Ising model on the square-hexagon-dodecagon lattice, with J₁, J₁′, J₂, J₃, J₅ and h

The infinite square-hexagon-dodecagon lattice has sites (1,−4), (3,−4), (4,−3), (4,−1), (−4,1), (3,1), (4,2), (−4,3), (1,3), (−3,4), (−1,4), (2,4), repeated with periods (5,5) and (−5,10), with metric R² = x² + xy + y². Each site has a spin σ = ±1, and H = Σ J σᵢσⱼ − Σ h σᵢ, counting each pair once, with couplings labelled by symmetry class.

class | R² | example | pairs per site
1 | 3 | (3,1) to (4,2) | 1/2
1′ | 3 | (4,−1) to (3,1) | 1/2
2 | 4 | (3,1) to (1,3) | 1/2
3 | 7 | (4,2) to (1,3) | 1/2
5 | 12 | (7,−1) to (3,1) | 1/2

Bound the ground-state energy per site, E₀, for (J₁, J₁′, J₂, J₃, J₅, h) = (10, −8, 8, 2, 9, 16), (3, −2, −1, 1, 2, 4), (4, −1, 2, 2, 2, 9) and (10, 3, 2, 1, −2, 15).

With spatial averages M = ⟨σ⟩ and C = ⟨σᵢσⱼ⟩, the energy per site is E = (1/2)J₁C₁ + (1/2)J₁′C₁′ + (1/2)J₂C₂ + (1/2)J₃C₃ + (1/2)J₅C₅ − hM. An inequality that holds in every state of a small cluster can be averaged over all the cluster's symmetry images. That makes it a linear constraint on these moments in any configuration, periodic or not. Below, a, b, c, … are the values on a cluster's sites, in order, and brackets give the classes of their pairs. Each step adds a constraint that the last optimum violates, and minimizes E again. The steps were picked from a wider search, with the final certificate known.

For (10, −8, 8, 2, 9, 16), E = −16M + 5C₁ − 4C₁′ + 4C₂ + C₃ + (9/2)C₅. Term by term, E ≥ −69/2 at the moments (M, C₁, C₁′, C₂, C₃, C₅) = (1, −1, 1, −1, −1, −1).
On the pair a (3,1), b (4,2) [in class 1], L₁ = ⟨(1−a)(1−b)⟩ = 1 − 2M + C₁ ≥ 0. It was −2 at the last optimum; now linear programming gives E ≥ −49/2 at (1, 1, 1, −1, −1, −1).
On (7,−1), (3,1) [in class 5], L₂ = ⟨(1−a)(1−b)⟩ = 1 − 2M + C₅ ≥ 0. It was −2; now E ≥ −37/2 at (0, −1, 1, −1, −1, −1).
On the right triangle a (3,1), b (4,2), c (1,3) [ab in class 1; ac in 2; bc in 3], ⟨(a+b+c)²⟩ = 3 + 2C₁ + 2C₂ + 2C₃ ≥ 1, as the sum is odd, so L₃ = 1 + C₁ + C₂ + C₃ ≥ 0. It was −2; now E ≥ −33/2 at (0, −1, 1, −1, 1, −1).
On a (3,1), b (4,−1), c (6,−2), d (4,2) [bc, da in 1; ab in 1′; cd in 5], one of a = b, b ≠ c, c ≠ d, d ≠ a must fail. Their failure rates obey (1 − C₁′)/2 + 2(1 + C₁)/2 + (1 + C₅)/2 ≥ 1, or L₄ = 2 + 2C₁ − C₁′ + C₅ ≥ 0. It was −2; now E ≥ −97/6 at (1/3, −1/3, 1, −1, 1/3, −1/3).
On (3,1), (1,3) [in class 2], L₅ = ⟨(1−a)(1−b)⟩ = 1 − 2M + C₂ ≥ 0. It was −2/3; now E ≥ −85/6 at (1/3, −1/3, 1, −1/3, −1/3, −1/3).
On the rectangle a (3,1), b (4,2), c (1,3), d (2,4) [ab, cd in 1; ac, bd in 2; ad, bc in 3], ⟨(a+b+c+d−1)²⟩ = 5 − 8M + 4C₁ + 4C₂ + 4C₃ ≥ 1, so L₆ = 1 − 2M + C₁ + C₂ + C₃ ≥ 0. It was −2/3; now E ≥ −27/2 at (1/3, −1/3, 1, −1/3, 1/3, −1/3).
The certificate is E + 27/2 = L₁ + 3L₂ + (3/2)L₄ + 3L₅ + L₆ + (5/2)(1 − C₁′), in which no term is negative. From above, a search of periodic cells suggests σ = −1 only at (8,−29), (9,−28), (1,−27), (4,−21), (4,−16), (2,−11), (−24,1), (−12,1), (6,1), (11,1), (18,1), (4,2), (1,3), (−13,4), (−6,4), (−1,4), (−21,7), (−29,8), (−28,9), (1,21), with periods (5,5), (−35,40) (60-site cell). Per cell 20 of 30, 0 of 30, 20 of 30, 10 of 30 and 20 of 30 pairs are antiparallel, which matches the optimum, so E₀ = −27/2.
Relative to the ordering energy (a uniformly random configuration’s energy minus this one’s), 27/2, the gap went 156%, 81%, 37%, 22%, 20%, 4.9%, 0, and dropping one constraint reopens it to 15% (L₁), 22% (L₂), 22% (L₄), 15% (L₅) or 4.9% (L₆). For general couplings the multipliers are (J₁ − 2J₂ − J₃ − 2J₅ + 2h)/6 on L₁, (J₃ + 2J₅ + h − J₁ − J₂)/6 on L₂, (J₁ + J₂ − J₃ + J₅ − h)/6 on L₄, (J₂ − J₃)/2 on L₅, J₃/2 on L₆ and (J₃ + h − J₁ − 3J₁′ − J₂ − J₅)/6 on (1 − C₁′). Varying h alone, the proof holds for 13 ≤ h ≤ 25. Above 25 the structure is beaten by σ = −1 only at (1,−7), (2,−6), (−12,1), (1,3), (−6,4), (−1,4), with periods (5,5), (15,−15) (24-site cell), with moments (1/2, 0, 1, 0, 0, 0).

For (3, −2, −1, 1, 2, 4), E = −4M + (3/2)C₁ − C₁′ − (1/2)C₂ + (1/2)C₃ + C₅. With L₁ to L₆, E ≥ −25/6 at (1/3, −1/3, 1, 1, −1, −1/3).
On (4,2), (1,3) [in class 3], L₇ = ⟨(1−a)(1−b)⟩ = 1 − 2M + C₃ ≥ 0. It was −2/3; now E ≥ −23/6 at (1/3, −1/3, 1, 1, −1/3, −1/3).
The certificate is E + 23/6 = (5/6)L₁ + (2/3)L₂ + (1/3)L₄ + (1/2)L₇ + (2/3)(1 − C₁′) + (1/2)(1 − C₂). Take σ = −1 only at (1,−4), (3,−4), (−1,−3), (4,−3), (−3,−1), (4,−1), (−4,1), (3,1), (−4,3), (1,3), (−3,4), (−1,4), with periods (15,0), (0,15) (36-site cell). Per cell 12 of 18, 0 of 18, 0 of 18, 12 of 18 and 12 of 18 pairs are antiparallel, which matches the optimum, so E₀ = −23/6.
Relative to the ordering energy, 23/6, the gap went 8.7%, 0, and dropping one constraint reopens it to 43% (L₁), 17% (L₂), 17% (L₄) or 8.7% (L₇). The simpler choice of σ = −1 only at (−3,4), (2,4), (1,6), (1,8), with periods (5,5), (−5,10) (12-site cell) has moments (1/3, −1/3, 1, 1/3, −1/3, −1/3), so the certificate's nonzero term is 1 − C₂ = 2/3, and it lies (1/2)·(2/3) = 1/3 above the lower bound.

For (4, −1, 2, 2, 2, 9), E = −9M + 2C₁ − (1/2)C₁′ + C₂ + C₃ + C₅. With L₁ to L₇, E ≥ −5 at (1/2, 0, 1, 0, 0, 0).
The certificate is E + 5 = (7/4)L₁ + L₂ + (3/4)L₅ + (1/4)L₆ + (3/4)L₇ + (1/2)(1 − C₁′). Take σ = −1 only at (1,−7), (2,−6), (−12,1), (1,3), (−6,4), (−1,4), with periods (5,5), (15,−15) (24-site cell). Per cell 6 of 12, 0 of 12, 6 of 12, 6 of 12 and 6 of 12 pairs are antiparallel, which matches the optimum, so E₀ = −5.
Relative to the ordering energy, 5, dropping one constraint reopens the gap to 70% (L₁), 30% (L₂), 30% (L₅), 3.3% (L₆) or 30% (L₇). As C₁ = (1/2)L₁ − (1/2)L₅ + (1/2)L₆ − (1/2)L₇, any configuration within ε of E₀ has −(2/3)ε ≤ C₁ ≤ 2ε.

For (10, 3, 2, 1, −2, 15), E = −15M + 5C₁ + (3/2)C₁′ + C₂ + (1/2)C₃ − C₅. With L₁ to L₇, E ≥ −11 at (1, 1, −1, 1, 1, 1).
On (4,−1), (3,1) [in class 1′], L₈ = ⟨(1−a)(1−b)⟩ = 1 − 2M + C₁′ ≥ 0. It was −2; now E ≥ −17/2 at (1/2, 0, 0, 0, 0, 1).
The certificate is E + 17/2 = (19/4)L₁ + (3/4)L₅ + (1/4)L₆ + (1/4)L₇ + (3/2)L₈ + (1 − C₅). Take σ = −1 only where 5x + y ≡ 7, 13, 14, 26 mod 30 (24-site cell). Per cell 6 of 12, 6 of 12, 6 of 12, 6 of 12 and 0 of 12 pairs are antiparallel, which matches the optimum, so E₀ = −17/2.
Relative to the ordering energy, 17/2, the gap went 29%, 0, and dropping one constraint reopens it to 112% (L₁), 18% (L₅), 2.0% (L₆), 5.9% (L₇) or 29% (L₈). As C₂ = −(1/2)L₁ + (1/2)L₅ + (1/2)L₆ − (1/2)L₇, any configuration within ε of E₀ has −2ε ≤ C₂ ≤ 2ε.

The searches whose results were kept took 0.3 s.